Ground-state bootstrap of a Kerr oscillator with two- and four-photon driving

A bosonic mode a has, with no cut-off on the number of quanta,
  H = a†²a² − a†a − 3(a†² + a²) − 0.25(a†⁴ + a⁴).
Bound its lowest eigenvalue E₀ on both sides.

Bounds, including derived ones, are rounded outwards (lower ones down, upper ones up). Widths and growth factors come from the printed numbers, and keep two significant digits.

Means are taken in a ground state, averaged over a → −a and complex conjugation, so they are real. The equation of motion is
  [a, H] = −a†³ + 2a†a² − 6a† − a
For y(m, n) = ⟨a†ᵐaⁿ⟩, stationarity is the recursion
  n y(m + 3, n − 1) + 2(m − n) y(m + 1, n + 1) − m y(m − 1, n + 3) + 1.5n(n − 1) y(m + 2, n − 2) + 6n y(m + 1, n − 1) + (m − n)(m + n − 2) y(m, n) − 6m y(m − 1, n + 1) − 1.5m(m − 1) y(m − 2, n + 2) + n(n − 2)(n − 1) y(m + 1, n − 3) + 3n(n − 1) y(m, n − 2) − 3m(m − 1) y(m − 2, n) − m(m − 2)(m − 1) y(m − 3, n + 1) + 0.25n(n − 3)(n − 2)(n − 1) y(m, n − 4) − 0.25m(m − 3)(m − 2)(m − 1) y(m − 4, n) = 0
Some of its first cases, as ⟨[O, H]⟩ = 0, are
  O = a²: 2⟨a†a³⟩ − 3⟨a²⟩ − 12⟨a†a⟩ − 6 = 0
  O = a†a³: ⟨a⁶⟩ + ⟨a†²a⁴⟩ + 6⟨a⁴⟩ − 5⟨a†a³⟩ − 18⟨a†²a²⟩ − 6⟨a²⟩ − 18⟨a†a⟩ = 0
  O = a⁴: 8⟨a†a⁵⟩ − 4⟨a†³a³⟩ + 8⟨a⁴⟩ − 24⟨a†a³⟩ − 18⟨a†²a²⟩ − 36⟨a²⟩ − 24⟨a†a⟩ − 6 = 0
  O = a†a⁵: ⟨a⁸⟩ + 8⟨a†²a⁶⟩ − 5⟨a†⁴a⁴⟩ + 6⟨a⁶⟩ + 16⟨a†a⁵⟩ − 30⟨a†²a⁴⟩ − 30⟨a†³a³⟩ − 60⟨a†a³⟩ − 60⟨a†²a²⟩ − 30⟨a†a⟩ = 0
No operator lowers the ground energy, so ⟨O†[H, O]⟩ ≥ 0:
  O = a: ⟨a⁴⟩ − 2⟨a†²a²⟩ + 6⟨a²⟩ + ⟨a†a⟩ ≥ 0
  O = a†: −⟨a⁴⟩ + 2⟨a†²a²⟩ − 6⟨a²⟩ + 3⟨a†a⟩ − 1 ≥ 0
  O = a†a: 4⟨a⁴⟩ + 12⟨a²⟩ ≥ 0
  O = a²: 2⟨a†a⁵⟩ − 4⟨a†³a³⟩ + 3⟨a⁴⟩ + 12⟨a†a³⟩ + 6⟨a²⟩ ≥ 0
  O = a†²: −2⟨a†a⁵⟩ + 4⟨a†³a³⟩ − 7⟨a⁴⟩ − 12⟨a†a³⟩ + 24⟨a†²a²⟩ − 30⟨a²⟩ + 24⟨a†a⟩ ≥ 0

For a short certificate, H equals −26.36 + v†Gv, where the positive pivots of G's Gaussian elimination show that it is a sum of squares:
  v = (a², a†a, a†², 1), G = [0.7705, 0.08991, −0.25, −4.417; 0.08991, 0.1117, −0.08991, −0.79145; −0.25, −0.08991, 0.1178, 1.59682; −4.417, −0.79145, 1.59682, 26.1244], pivots ≈ 0.77, 0.10, 2.3×10⁻⁴, 0.034
So E₀ ≥ −26.36.

By themselves, squares O†O with O above degree 2 add nothing, since their leading terms can't cancel. They count in the rows that impose both ⟨O†O⟩ ≥ 0 and ⟨O†[H, O]⟩ ≥ 0. The table has the least and greatest ⟨H⟩ that the constraints allow, for all O up to a degree, from exactly checked semidefinite duals. The width between them is relative to 1.80, the best upper bound's gain over the best coherent state, whose energy is about −24.5.

constraints | free moments | lower | upper | width | seconds
squares only | 5 | −26.319 | none | — | 0.02
both, degree 2 | 6 | −26.319 | −11.44 | 8.3 | 0.04
both, degree 3 | 8 | −26.319 | −26.287 | 0.018 | 0.06
both, degree 4 | 10 | −26.30294123 | −26.302867 | 4.1×10⁻⁵ | 0.09
both, degree 5 | 12 | −26.30294061 | −26.302899 | 2.3×10⁻⁵ | 0.2
both, degree 6 | 14 | −26.30294061 | −26.302900 | 2.3×10⁻⁵ | 0.2
both, degree 7 | 16 | −26.30294061 | −26.3029336 | 3.9×10⁻⁶ | 0.3
both, degree 8 | 18 | −26.30294061 | −26.30294058 | 1.7×10⁻⁸ | 0.8

A trial state with 70 oscillator states gives E₀ ≤ −26.30294060. With constraints left out at degree 3, each bound's distance from the opposite end of the best interval, [−26.30294061, −26.30294060], grows by the factor in brackets:

restriction | lower | upper
O above degree 2 only annihilates | −26.319 (×1.0) | −17.27 (×570)
O above degree 2 has at most one creation operator | −26.319 (×1.0) | −21.11 (×330)
⟨O†[H, O]⟩ ≥ 0 only to degree 2, stationarity kept | −26.319 (×1.0) | −26.287 (×1.0)
⟨O†O⟩ only to degree 2 | −26.319 (×1.0) | −19.73 (×410)

With ⟨H⟩ at most the trial state's energy, the constraints bound other means, beside uncertified values.

mean of | certified at degree 3 | an optimum with squares only
a†a | [7.069, 7.085] | 7.09
a†²a² | [54.68, 54.90] | 54.83
a†² + a² | [14.489, 14.530] | 14.52

The best coherent state, rounded to a = 2.6, gives E₀ ≤ −24.471. The ratio ⟨a†²a²⟩/⟨a†a⟩² is in [1.0893, 1.0987], so the quanta are bunched. The variance of i(a† − a) is in [0.608, 0.681], below the vacuum's 1.